The spin of six strongly repelling electrons on a complete bipartite graph of 3 and 4 sites

The seven sites have one orbital each, and the 12 bonds are 3–4, 1–4, 1–5, 1–6, 1–7, 2–4, 2–5, 2–6, 2–7, 3–5, 3–6 and 3–7. The Hamiltonian is H = −t Σ hᵢⱼ + U Σ nᵢ↑nᵢ↓, where hᵢⱼ = Σσ (c†ᵢσ cⱼσ + h.c.) hops along a bond. Here t = 1, so energies are in units of t.

This finite Hubbard model holds six electrons, and E(S) is its lowest energy with total spin S. Which spin does the ground state have at large U, and from which U on can that be proved?

Each U that suffices for the proof is rounded up, and any U up to which a trial state wins is rounded down. Ratios come from the printed numbers.

The one-electron levels are ±3.4641 and 0 (five times). The fully polarized state fills the lowest six, for an energy of −3.4641 at any U. There is one hole, and the product of the matrix elements −t is positive around every loop, so Nagaoka's theorem puts that state among the lowest at U = ∞. Let T be the hopping, P project on states with no doubly occupied site, and Q = 1 − P. At U = ∞ only PTP is left.

S | multiplets in P | in Q | lowest of T | lowest of PTP
0 | 35 | 455 | −6.9282 | −2.4495
1 | 63 | 525 | −6.9282 | −2.8284
2 | 35 | 105 | −6.9282 | −3.1623
3 | 7 | 0 | −3.4641 | −3.4641

The septet wins at U = ∞, and since that state feels no repulsion, its energy E* ≈ −3.4641 is an upper bound at every U. For another spin, let γ be the height of PTP above E*, and κ the depth of T below E*, so that Q(H − E*)Q ≥ U − κ. With B = QTP, the Schur complement shows that this spin lies above E* once U > κ + ‖B(PTP − E*)⁻¹B†‖, and more crudely once U > κ + ‖B‖²/γ. For S = 2 the crude value is about 3.4641 + 16.68/0.3018. Keeping all of QHQ gives the exact U at which the spin passes E*. Each value is rounded up and verified (0.4 s in all), and covers every larger U.

S | κ | γ | ‖B‖² | U that suffices: crude | with the resolvent | with all of QHQ
0 | 3.4641 | 1.0146 | 28.00 | 31.1 | 17 | 11.3
1 | 3.4641 | 0.6357 | 25.00 | 42.8 | 22.4 | 17.8
2 | 3.4641 | 0.3018 | 16.68 | 58.8 | 24.8 | 20.6

So the ground state is a septet for every U ≥ 20.6. The crude test asks for 2.9 times that, and the resolvent for 1.20 times. A trial state with S = 2 beats E* at U = 20.5 and below. Uncertified values of E(S) − E*, for the spins that depend on U, are:

U | S = 0 | S = 1 | S = 2
1 | −2.802 | −2.834 | −2.817
2 | −2.257 | −2.307 | −2.257
5 | −1.120 | −1.217 | −1.129
10 | −0.150 | −0.442 | −0.375
20 | 0.511 | 0.070 | −0.008
50 | 0.808 | 0.406 | 0.180
100 | 0.910 | 0.521 | 0.241

Other electron numbers N < 7 go the same way.

N | E* | other S | κ | γ | ‖B‖² | U with the resolvent | with all of QHQ
2 | −5.8310 (S = 0) | 1 | −2.3669 | 2.3669 | 0.00 | 0 | 0
3 | −5.3259 (S = 1/2) | 3/2 | −1.8618 | 1.8618 | 0.00 | 0 | 0
4 | −4.8990 (S = 0) | 1 | 2.0292 | 0.2247 | 20.00 | 38.4 | 33.3
4 | the same | 2 | −1.4349 | 1.4349 | 0.00 | 0 | 0
5 | −4.2426 (S = 1/2) | 3/2 | 2.6856 | 0.0658 | 20.00 | 107 | 103
5 | the same | 5/2 | −0.7785 | 0.7785 | 0.00 | 0 | 0